Bose–Hubbard model on the face-centred cubic lattice at fixed chemical potential: moment bootstrap

Each site of the infinite face-centred cubic lattice holds any number of bosons, n = b†b. A site has 12 neighbours.
H = −Σ_⟨ij⟩ (b_i†b_j + h.c.) + 20 Σ n_i(n_i − 1) − 54 Σ n_i.
Bound e, the lowest energy per site over all particle numbers.

Bounds and proved ranges are rounded outwards (lower ends down, upper ends up). Gaps come from the rounded bounds.

For a first lower bound, dropping (b_i − b_j)†(b_i − b_j) ≥ 0 from every bond leaves 20n(n − 1) − 66n on each site. For n = 0, 1, 2, … this convex function starts 0, −66, −92, −78, −24, so e ≥ −92.

Trial states give the upper bounds −76.04 from a mean-field product with ⟨n⟩ = 2.03 and |⟨b⟩| = 1.20; −76.09 from a product of clusters of 4 sites.

The bootstrap works with the moments of a large periodic lattice's ground state, which stays a ground state when averaged over the space group, complex conjugation and the global phase. Let 1 be a neighbour of site 0, and average over the choices. Then
e = −54⟨n⟩ + 20⟨b†²b²⟩ − 12⟨b₀†b₁⟩.
Minimizing this under constraints that the ground state obeys gives a lower bound. For any operators O, the matrix ⟨O†O′⟩ is positive (positivity), and ⟨[H, O]⟩ = 0 (stationarity). As no O can lower the energy, the matrix G(O, O′) = ½⟨O†[H, O′] + O′†[H, O]⟩ is positive too (stability). For example,
G(b, b) = 54⟨n⟩ − 40⟨b†²b²⟩ + 12⟨b₀†b₁⟩
G(b†, b†) = −54 + 26⟨n⟩ + 40⟨b†²b²⟩ − 12⟨b₀†b₁⟩
G(n, n) = 12⟨b₀†b₁⟩
G(b², b²) = 68⟨b†²b²⟩ − 80⟨b†³b³⟩ + 24⟨b₀†²b₀b₁⟩
G(b†b², b†b²) = 14⟨b†²b²⟩ − 66⟨b†³b³⟩ − 40⟨b†⁴b⁴⟩ + 24⟨b₀†²b₀b₁⟩ + 12⟨b₀†³b₀²b₁⟩
G(b†², b†²) = −136 + 208⟨n⟩ + 412⟨b†²b²⟩ + 80⟨b†³b³⟩ − 48⟨b₀†b₁⟩ − 24⟨b₀†²b₀b₁⟩
G(b, b†b²) = 14⟨b†²b²⟩ − 40⟨b†³b³⟩ + 12⟨b₀†²b₀b₁⟩

The first rung is positivity for the operators 1, b₀², b₀³, and b, b† and n on site 0 and its 12 neighbours. Later rungs add stationarity and stability, which grow with the moments in use, and these groups of operators with their adjoints (not counting any that the first rung has):
hops (24 operators): b_i†b_j, n_j on bonds at site 0
cubics (122 operators): b_i, n_i b_i, n_i b_j, b_i†b_j² on the hops' bonds
pairs (49 operators): b_i², b_i b_j there
quartics (73 operators): b_i†²b_i², b_i†²b_i b_j, n_i n_j there
integers: ⟨O†(n₀ − m)(n₀ − m − 1)O′⟩ is positive, for m = 0…3 and O of degree 2 or less
Each dual certificate is checked in interval arithmetic. Its residual is controlled by a priori bounds ⟨b†ᵏbᵏ⟩ ≤ 2.7, 4.4, 5.4, 4.5, … for k = 1, 2, …, which follow from G(bᵏ, bᵏ) ≥ 0.

Each row keeps the earlier constraints. Where there was a choice, the first column shows the gap that each candidate would leave, and the best was taken. Gaps to −76.09 are relative to the size of the best trial state's hopping energy, which is 17.2.
gap if added | added | moments | largest matrix | e ≥ | gap | seconds (other candidates excluded)
– | first rung | 11 | 14 | −92.46 | 95% | 0.04
– | stationarity and stability | 19 | 14 | −92.46 | 95% | 0.05
hops 16%, cubics 30%, pairs 95%, quartics 41%, integers 93% | hops | 117 | 38 | −78.82 | 16% | 0.2
cubics 12%, pairs 13%, quartics 7.7%, integers 16%* | quartics | 320 | 111 | −77.42 | 7.7% | 2
cubics 6.3%, pairs 7.7%, integers 7.5% | cubics | 913 | 111 | −77.17 | 6.3% | 21
pairs 6.3%, integers 6.2% | integers | 913 | 111 | −77.15 | 6.2% | 20
– | pairs | 913 | 111 | −77.15 | 6.2% | 21
The last rung has 40 stationarity equations. Its gap is 15% without stability, 12%* without quartics, 8.1% without hops, 7.5% without cubics, 6.3% without integers and still 6.2% without stationarity or without pairs. An asterisk means that the solver stalled short of the optimum, and the entry is the best that was certified with those constraints or some of them.

Some optimal moments of the first and last rungs follow. They are uncertified, and quantities at an optimum use their unrounded values. Extremizing a moment on the last rung, with the energy held below the best trial state's, proves a range for it. A dash marks a first-rung moment that isn't in e, or a range that wasn't calculated.
moment | first rung | last rung | proved range
⟨n⟩ | 2.15 | 2.03 | 1.91 to 2.14
⟨b†²b²⟩ | 2.47 | 2.49 | 2.11 to 2.84
⟨b₀†b₁⟩ | 2.15 | 1.45 | 1.19 to 1.58
⟨n₀n₁⟩ | – | 4.088 | –
⟨b†³b³⟩ | – | 1.350 | –
At the last optimum, G(b, b†b²)² ≤ G(b, b) G(b†b², b†b²) reads 9.27² ≤ 27.3 × 10.9. The bounds leave open whether the density is exactly 2. In all, −77.15 ≤ e ≤ −76.09. Fitted to the last rung's moments, the operator A ≈ b₀ + 1.58n₀b₀ − 0.16 Σ_j b_j + 0.11n₀ Σ_j b_j − 0.21 Σ_j n_j b_j has ⟨A†A⟩ = 0.10 before rounding, against 2.0 for its first term alone, so its square is a nearly tight constraint.

With stationarity, stability, hops, quartics and cubics added, at other chemical potentials:
coefficient of Σ n | e ≥ | trial state's e | ⟨n⟩
−34 | −41.62 | −40.65 | 1.36 to 1.66
−44 | −58.16 | −57.05 | 1.62 to 1.91
−64 | −98.75 | −97.64 | 2.16 to 2.41
−74 | −122.89 | −121.71 | 2.42 to 2.66